Two proposed lower bounds for 4 spin-polarized electrons in a 3D trap

In the 3D continuum and in oscillator units, 4 spin-polarized electrons have H = Σ (pᵢ² + rᵢ²)/2 + Σ 3/(4rᵢⱼ), with six pairs. E is the lowest energy.
Test these claims.
(a) Add a neutralizing ball of radius 2.4. The field's energy is positive, so Σ 1/rᵢⱼ ≥ 0.9·4²/2.4 − Σ rᵢⱼ²/(2·2.4³), and E ≥ 3/2 + (15/2)·√(1 − 3/2.4³) + 10.8/2.4.
(b) The ground state without repulsion, at 9, has a mean rᵢⱼ² of 5. By Jensen's inequality E ≥ 9 + 4.5/√5.

Final and intermediate bounds are rounded outwards (lower ones down, upper ones up) unless marked otherwise, with their coefficients rounded in the safe direction. The gap comes from the printed bounds.

1. A determinant. Fill the unit oscillator's orbitals, labelled by Cartesian quanta: (0,0,0) (1,0,0) (0,1,0) (0,0,1) for all spins parallel. The pair distribution follows from the form factors ⟨a|e^(ik·r)|b⟩, quoted without e^(−x/2), where x = k²/2. Each mode contributes the Laguerre polynomial Lₙ(y) on the diagonal, and the squared modulus (m!/n!)y^(n−m)[Lₘ^(n−m)(y)]² between m < n quanta, with y half the square of that component of k. The squared form factors between different orbitals average to x/3 for (0,0,0)(1,0,0), (0,0,0)(0,1,0), (0,0,0)(0,0,1); x²/15 for (1,0,0)(0,1,0), (1,0,0)(0,0,1), (0,1,0)(0,0,1).
Averaged over directions, the square of the diagonal form factors' sum is 16 − 8x + x².
Exchange removes the sum of all squared moduli, 4 + x².
Halving the rest, Σ⟨e^(ik·rᵢⱼ)⟩ = (6 − 4x)e^(−x). By Fourier transformation, xʲe^(−x) adds to ⟨rˢ⟩ the Gaussian's value times (−s/2)(1 − s/2)…(j − 1 − s/2).
In Σ⟨1/rᵢⱼ⟩ the powers of x count as 1, 1/2 times √(2/π), which gives (6 − 2)·√(2/π) ≤ 3.1916.
No particle can lose a quantum, so the centre of mass is in its ground state, and the relative motion has the oscillator energy 3 + 9/2 = 15/2, half of it kinetic.

2. The upper bound. Stretching only the relative coordinates by t gives ⟨H⟩ ≤ 3/2 + 15/(4t²) + 15t²/4 + 2.3937/t. At t = 1.08, E ≤ 11.306.

3. A bound that holds. 1/r is convex in r², so 1/r ≥ 3/(2d) − r²/(2d³) for any d > 0, which leaves a solvable oscillator. The sum of rᵢⱼ² is the particle number times the sum of squared distances from the centre of mass, so only the relative modes soften, to a frequency Ω. Here Ω² = 1 − 3/d³ and the constant is 6.75/d. Filling shells, the relative modes give at least (15/2)Ω. At and near the optimized d:
d = 2.1: Ω = √(1 − 3/2.1³) ≥ 0.8222 and E ≥ 3/2 + (15/2)·0.8222 + 6.75/2.1 ≥ 10.880
d = 2.4: Ω = √(1 − 3/2.4³) ≥ 0.8848 and E ≥ 3/2 + (15/2)·0.8848 + 6.75/2.4 ≥ 10.948
d = 3: Ω = √(1 − 3/3³) ≥ 0.9428 and E ≥ 3/2 + (15/2)·0.9428 + 6.75/3 = 10.821

4. The claims.
(a) comes to 12.636 (rounded down), and is false: the trial state lies at least 1.33 below it. The field's energy includes each electron's own, which has to be made finite by smearing and then subtracted. With balls, that takes off at least 0.9·4^(4/3)/2.4.
(b) comes to about 11.012, which the bounds here don't decide. The argument fails. Jensen's inequality needs the mean rᵢⱼ² of the interacting state, which is free to expand.

Result: 10.948 ≤ E ≤ 11.306. The gap is 15.5% of the trial energy's rise above the free level, 11.306 − 9 = 2.306.